Weighted clusters for the transverse-field Ising ferromagnet on the stacked honeycomb lattice, J = (−1, −1), h = 3.5

Spins 1/2 with Pauli matrices X, Y, Z sit on the infinite stacked honeycomb lattice (identical layers directly above each other). Its 3D cell has two sites (A1, A2), and A2(−1,0,0) is A2 shifted by (−1,0,0) cells. Each cell's five bonds form two symmetry classes:
class 1, J₁ = −1: A1–A2, A1–A2(−1,0,0), A1–A2(0,−1,0) (in a layer, making sheets)
class 2, J₂ = −1: A1–A1(0,0,1), A2–A2(0,0,1) (between layers, making chains)
H = Σ J ZᵢZⱼ − h Σ Xᵢ counts each bond once, with h = 3.5. Bound the ground-state energy per site, e.

Bounds are rounded outwards (lower ones down, upper ones up). Unless stated otherwise, gaps and percentages come from the printed numbers.

Let z₁, z₂ be the means of ⟨ZZ⟩ over each class and x that of ⟨X⟩ over the sites. Then e = −1.5 z₁ − z₂ − 3.5 x. A site's X term anticommutes with its half of its bonds, of norm 2.5. Their squares add, so e ≥ −√(3.5² + 2.5²) ≥ −4.3012.

Any state bounds e from above. These repeat a unit along the given cell vectors, perhaps with commuting or disjoint gates on top, so that interval arithmetic can evaluate them on the infinite lattice.
optimized unit | repeated by | e ≤
two unentangled spins | (1,0,0) (0,1,0) (0,0,1) | −3.725 + 10⁻⁶
two spins with 5 commuting gates exp(−iθSᶻSᶻ), one a bond, in local axes | (1,0,0) (0,1,0) (0,0,1) | −3.7634
one 16-site cluster | (1,0,2) (1,0,−2) (1,−2,1) | −3.7477
one 16-site cluster joined by four 4-site gates | (1,0,2) (1,0,−2) (1,−2,1) | −3.7618

For Anderson's cluster bound, spread one cell's total couplings, −3 for z₁, −2 for z₂ and −7 for x, over the matching terms in a cluster, to make an operator W. Averaged over its symmetry copies, ⟨W⟩ = 2e in the ground state, so e ≥ λ/2 for its lowest eigenvalue λ. The weights can be tuned, and other terms added with weights that cancel over equivalent places, since neither changes that average. These are six of 42 clusters tried with tuned weights, each the best trade-off of bound and simplicity in its size range, except V, picked as a weaker contrast:
I, A1 with four of its five neighbours: A1, A2(−1,0,0), A2(0,−1,0), A1(0,0,1), A1(0,0,−1)
II, A1 with its five neighbours: A1, A1(0,0,1), A1(0,0,−1), A2, A2(−1,0,0), A2(0,−1,0)
III, a class-2 bond with seven of its eight neighbours: A1, A1(0,0,1), A2, A2(0,0,1), A2(−1,0,0), A2(0,−1,0), A2(−1,0,1), A2(0,−1,1), A1(0,0,−1)
IV, a class-2 bond with its eight neighbours: A1, A1(0,0,1), A1(0,0,−1), A1(0,0,2), A2, A2(−1,0,0), A2(0,−1,0), A2(0,0,1), A2(−1,0,1), A2(0,−1,1)
V, A1 with two of its five neighbours and eight further sites: A1, A1(0,0,1), A1(0,0,−1), A1(0,0,2), A1(0,0,−2), A2(0,0,1), A2(0,0,−1), A2(−1,0,1), A2(−1,0,−1), A2(0,−1,1), A2(0,−1,−1)
VI, a square with eight of its twelve neighbours: A1, A2, A2(0,0,1), A1(0,0,1), A1(0,0,−1), A2(0,0,−1), A1(0,0,2), A2(0,0,2), A1(1,0,0), A1(0,1,0), A1(1,0,1), A1(0,1,1)

The table has certified lower bounds on e, with the number of free weights in brackets. The gap is from a row's best bound to the best trial state's energy, relative to that energy's magnitude, 3.7634.
cluster | sites | bonds by class | equal weights | tuned weights | added pair terms | added three-site terms | gap | seconds
I | 5 | 2+2 | −4.1135 | −3.9217 (2) | none free | none free | 4.2% | 0.1
II | 6 | 3+2 | −4.0917 | −3.8777 (2) | none free | none free | 3.0% | 0.3
III | 9 | 6+5 | −3.9605 | −3.8418 (7) | −3.8274 (22) | −3.8256 (98) | 1.7% | 3
IV | 10 | 6+6 | −3.9875 | −3.8301 (4) | −3.8201 (11) | −3.8200 (41) | 1.5% | 1
V | 11 | 6+4 | −4.0513 | −3.8488 (4) | −3.8300 (15) | −3.8292 (62) | 1.7% | 6
VI | 12 | 8+8 | −3.9311 | −3.8211 (10) | −3.8070 (55) | not run | 1.2% | 45
On VI, tuned weights close 66% of the gap from −3.9311 and added pair terms 8.4%. The 10 sites of IV beat the 11 of V by 0.0092.

Number the sites of VI from 1 to 12. Each row's terms share its weight evenly.
for | terms | equal weight | mean in a ground state of that W | tuned weight
z₁ | 1–2, 3–4 | −0.75 | 0.512 | −1.06
z₁ | 2–9, 2–10, 3–11, 3–12 | −1.5 | 0.465 | −1.88
z₁ | 5–6, 7–8 | −0.75 | 0.386 | −0.06
z₂ | 1–4 | −0.25 | 0.412 | −0.12
z₂ | 1–5, 4–7 | −0.5 | 0.345 | −0.12
z₂ | 2–3 | −0.25 | 0.542 | −0.91
z₂ | 2–6, 3–8 | −0.5 | 0.377 | −0.73
z₂ | 9–11, 10–12 | −0.5 | 0.363 | −0.12
x | 1, 4 | −7/6 | 0.792 | −0.91
x | 2, 3 | −7/6 | 0.657 | −4.35
x | 5, 7 | −7/6 | 0.879 | −0.06
x | 6, 8 | −7/6 | 0.872 | −0.45
x | 9, 10, 11, 12 | −7/3 | 0.847 | −1.23
Equal weights let x be 0.657 on site 2 but 0.879 on the equivalent site 5. Tuning gives these two terms the weights −2.2 and −0.030, and both means become 0.810 in a mixture of the tuned W's lowest states. With these rounded weights, interval Cholesky factorization proves W ≥ −7.6421, so e ≥ −3.8211.

That optimum still tells apart operators that the lattice makes equivalent. Added terms equalize the sets (a), (b) and (c) in turn, each the best of up to four tried, using ten of the 45 further free weights.
set | added terms | mean just before its turn | weight
(a) | Z₁Z₃, Z₂Z₄ | 0.328 | −0.08
(a) | Z₁Z₆, Z₄Z₈ | 0.374 | 0.14
(a) | Z₂Z₅, Z₃Z₇ | 0.310 | −0.18
(a) | Z₃Z₉, Z₃Z₁₀, Z₂Z₁₁, Z₂Z₁₂ | 0.331 | −0.2
(a) | Z₆Z₉, Z₆Z₁₀, Z₈Z₁₁, Z₈Z₁₂ | 0.385 | 0.32
(b) | Y₁Y₄ | −0.086 | 0.03
(b) | Y₄Y₇, Y₁Y₅ | −0.084 | 0.12
(b) | Y₂Y₃ | −0.111 | −0.15
(b) | Y₃Y₈, Y₂Y₆ | −0.109 | −0.18
(b) | Y₉Y₁₁, Y₁₀Y₁₂ | −0.084 | 0.18
(c) | Z₁Z₈, Z₄Z₆ | 0.358 | 0.03
(c) | Z₃Z₅, Z₂Z₇ | 0.320 | −0.14
(c) | Z₈Z₉, Z₈Z₁₀, Z₆Z₁₁, Z₆Z₁₂ | 0.368 | 0.11
The 13 earlier weights are now −1.04, −1.97, 0.01, 0, 0.12, −1.14, −1.19, 0.21, −0.48, −5.52, −0.08, −0.23, −0.69. With this rounding, W ≥ −7.6198, so e ≥ −3.8099, a gain of 0.0112. With unrounded weights, the three steps bring 63%, 21% and 15% of the gain (99% in all, owing to rounding). The table's −3.8070 comes from a separate certificate, with all 55 free weights tuned to seven decimals.

The best lower bound is the table's entry for VI with added pair terms, whose certificate isn't printed. So −3.8070 ≤ e ≤ −3.7634, which is 0.0384 to 0.0820 below the unentangled state's −3.725. Quantum Monte Carlo on 864 sites at temperature 1/10 gives an uncertified −3.7682 ± 0.0010, 89% of the way from the lower bound to the upper.
uncertified mean | optimum of cluster VI | best trial state | difference × coefficient in e
z₁ | 0.4073 | 0.4622 | −0.0824
z₂ | 0.3858 | 0.4622 | −0.0764
x | 0.8029 | 0.7451 | 0.2023
The last column adds up to 0.0435, which differs from cluster VI's gap of 0.0436 owing to rounding.

Retuning cluster IV, without added terms, at other values of h gives these bounds, beside its uncertified means:
h | e ≥ | z₁ | z₂ | x
0.5 | −2.5251 | 0.99 | 0.99 | 0.10
1.5 | −2.7272 | 0.91 | 0.91 | 0.31
2.5 | −3.1467 | 0.72 | 0.71 | 0.54
4.5 | −4.7080 | 0.23 | 0.21 | 0.92
5.5 | −5.6530 | 0.15 | 0.14 | 0.96
7.5 | −7.6015 | 0.09 | 0.09 | 0.98
Used as a trial state at another h, the original ground state has energy e + (−x)(h − 3.5), which can't be below that row's bound. Since e ≤ −3.7634, h = 4.5 gives x ≤ (−4.7080 + 3.7634)/(−1) ≤ 0.945 and h = 2.5 gives x ≥ (−3.1467 + 3.7634)/1 ≥ 0.616.